Traces of powers of H for seven Pauli strings on three qubits

Each site has a spin ½ with Pauli matrices X, Y, Z, and a string is a product of these. From symmetries and four moments of the spectrum, bound the lowest eigenvalue E₀ of
  (a) H = −X₁X₂ + Z₁Z₂ + Y₁Y₂ − X₁X₃ − Z₁Z₃ − X₁Y₂X₃ − Z₁Z₂Z₃
  (b) H = 2X₁X₂ + 3Z₁Z₂ − Y₁Y₂ − X₁X₃ + 3Z₁Z₃ + 3X₁Y₂X₃ − 3Z₁Z₂Z₃

Bounds are rounded outwards (lower ones down, upper ones up). Percentages come from the rounded numbers as printed.

(a) Let τ be the trace divided by 8, which picks out the constant term. Then τ(H) = 0 and τ(H²) = 1 + 1 + 1 + 1 + 1 + 1 + 1 = 7. The commuting pairs give
  2(−X₁X₂)(Z₁Z₂) = 2Y₁Y₂
  2(−X₁X₂)(Y₁Y₂) = 2Z₁Z₂
  2(−X₁X₂)(−X₁X₃) = 2X₂X₃
  2(−X₁X₂)(−Z₁Z₂Z₃) = −2Y₁Y₂Z₃
  2(Z₁Z₂)(Y₁Y₂) = −2X₁X₂
  2(Z₁Z₂)(−Z₁Z₃) = −2Z₂Z₃
  2(Z₁Z₂)(−X₁Y₂X₃) = −2Y₁X₂X₃
  2(Z₁Z₂)(−Z₁Z₂Z₃) = −2Z₃
  2(Y₁Y₂)(−Z₁Z₂Z₃) = 2X₁X₂Z₃
  2(−X₁X₃)(−Z₁Z₃) = −2Y₁Y₃
  2(−X₁X₃)(−X₁Y₂X₃) = 2Y₂
  2(−X₁X₃)(−Z₁Z₂Z₃) = −2Y₁Z₂Y₃
  2(−Z₁Z₃)(−X₁Y₂X₃) = −2Y₁Y₂Y₃
  2(−Z₁Z₃)(−Z₁Z₂Z₃) = 2Z₂
so H² = 7 + 2Y₁Y₂ + 2Z₁Z₂ + 2X₂X₃ − 2Y₁Y₂Z₃ − 2X₁X₂ − 2Z₂Z₃ − 2Y₁X₂X₃ − 2Z₃ + 2X₁X₂Z₃ − 2Y₁Y₃ + 2Y₂ − 2Y₁Z₂Y₃ − 2Y₁Y₂Y₃ + 2Z₂. Pairing equal strings, τ(H³) = 2 + 2 + 2 = 6 and τ(H⁴) = 7² + 2² + 2² + 2² + 2² + 2² + 2² + 2² + 2² + 2² + 2² + 2² + 2² + 2² + 2² = 105.

By Samuelson's inequality, a value taken by a fraction w of a list is within √(variance·(1/w − 1)) of its mean. With w = 1/8, E₀ ≥ −√(7·7) = −7.

The same inequality holds for the spectrum of (H − 3/2)². For (H − a)², the mean is τ(H²) + a² and the variance is τ(H⁴) − τ(H²)² − 4aτ(H³) + 4a²τ(H²). Here the mean is 7 + 9/4 = 37/4 and the variance is 105 − 49 − 36 + 63 = 83. So (E₀ − 3/2)² ≤ 37/4 + √(83·7) = 37/4 + √581, and E₀ ≥ −4.2753.

The best mixed state proportional to (H − b)² has as its energy the lower root of τ(H²)x² − τ(H³)x − τ(H²)². From 7x² − 6x − 49 = 0, E₀ ≤ 3/7 − 4√22/7 ≤ −2.2516. To do better, take the state (unnormalized, with Z = 1 on ↑):
  3|↑↑↑⟩ + 2i|↑↓↑⟩ + 5|↓↑↓⟩ + |↓↓↑⟩ + i|↓↓↓⟩ on sites 1, 2 and 3, with ⟨X₁X₂⟩ = 3/20, ⟨X₁X₃⟩ = 17/20, ⟨Y₁Y₂⟩ = −3/20, ⟨Z₁Z₂⟩ = −9/20, ⟨Z₁Z₃⟩ = 19/20, ⟨X₁Y₂X₃⟩ = 13/20, ⟨Z₁Z₂Z₃⟩ = 3/4
This gives ⟨H⟩ = −3/20 − 9/20 − 3/20 − 17/20 − 19/20 − 13/20 − 3/4 = −3.95.

Hence −4.2753 ≤ E₀ ≤ −3.95, a gap of 8.2% of the trial energy's depth below the spectrum's mean (at 0). Numerically (uncertified) E₀ ≈ −3.9725, so the lower bound has 93% of the slack.

(b) Here τ(H²) = 4 + 9 + 1 + 1 + 9 + 9 + 9 = 42. The commuting pairs give
  2(2X₁X₂)(3Z₁Z₂) = −12Y₁Y₂
  2(2X₁X₂)(−Y₁Y₂) = 4Z₁Z₂
  2(2X₁X₂)(−X₁X₃) = −4X₂X₃
  2(2X₁X₂)(−3Z₁Z₂Z₃) = 12Y₁Y₂Z₃
  2(3Z₁Z₂)(−Y₁Y₂) = 6X₁X₂
  2(3Z₁Z₂)(3Z₁Z₃) = 18Z₂Z₃
  2(3Z₁Z₂)(3X₁Y₂X₃) = 18Y₁X₂X₃
  2(3Z₁Z₂)(−3Z₁Z₂Z₃) = −18Z₃
  2(−Y₁Y₂)(−3Z₁Z₂Z₃) = −6X₁X₂Z₃
  2(−X₁X₃)(3Z₁Z₃) = 6Y₁Y₃
  2(−X₁X₃)(3X₁Y₂X₃) = −6Y₂
  2(−X₁X₃)(−3Z₁Z₂Z₃) = −6Y₁Z₂Y₃
  2(3Z₁Z₃)(3X₁Y₂X₃) = −18Y₁Y₂Y₃
  2(3Z₁Z₃)(−3Z₁Z₂Z₃) = −18Z₂
so H² = 42 − 12Y₁Y₂ + 4Z₁Z₂ − 4X₂X₃ + 12Y₁Y₂Z₃ + 6X₁X₂ + 18Z₂Z₃ + 18Y₁X₂X₃ − 18Z₃ − 6X₁X₂Z₃ + 6Y₁Y₃ − 6Y₂ − 6Y₁Z₂Y₃ − 18Y₁Y₂Y₃ − 18Z₂. Pairing equal strings, τ(H³) = 2·6 + 3·4 + 12 = 36 and τ(H⁴) = 42² + 12² + 4² + 4² + 12² + 6² + 18² + 18² + 18² + 6² + 6² + 6² + 6² + 18² + 18² = 3884.

With w = 1/8, E₀ ≥ −√(42·7) = −7√6 ≥ −17.1465.

The same inequality holds for the spectrum of (H − 7/2)². Here the mean is 42 + 49/4 = 217/4 and the variance is 3884 − 1764 − 504 + 2058 = 3674. So (E₀ − 7/2)² ≤ 217/4 + √(3674·7) = 217/4 + √25718, and E₀ ≥ −11.1499.

From 42x² − 36x − 1764 = 0, E₀ ≤ −6.0663. To do better, take the state:
  7|↑↓↓⟩ + 3i|↓↑↑⟩ − |↓↑↓⟩ + |↓↓↑⟩ on sites 1, 2 and 3, with ⟨X₁X₂⟩ = ⟨Y₁Y₂⟩ = −7/30, ⟨X₁X₃⟩ = 7/30, ⟨Z₁Z₂⟩ = ⟨Z₁Z₃⟩ = −29/30, ⟨X₁Y₂X₃⟩ = −7/10, ⟨Z₁Z₂Z₃⟩ = 7/10
This gives ⟨H⟩ = 2·(−7/30) + 3·(−29/30) + 7/30 − 7/30 + 3·(−29/30) + 3·(−7/10) − 3·(7/10) = −157/15 ≤ −10.4666.

Hence −11.1499 ≤ E₀ ≤ −10.4666, a gap of 6.5% of the trial energy's depth below the spectrum's mean (at 0). Numerically E₀ ≈ −10.5412, so the lower bound has 89% of the slack.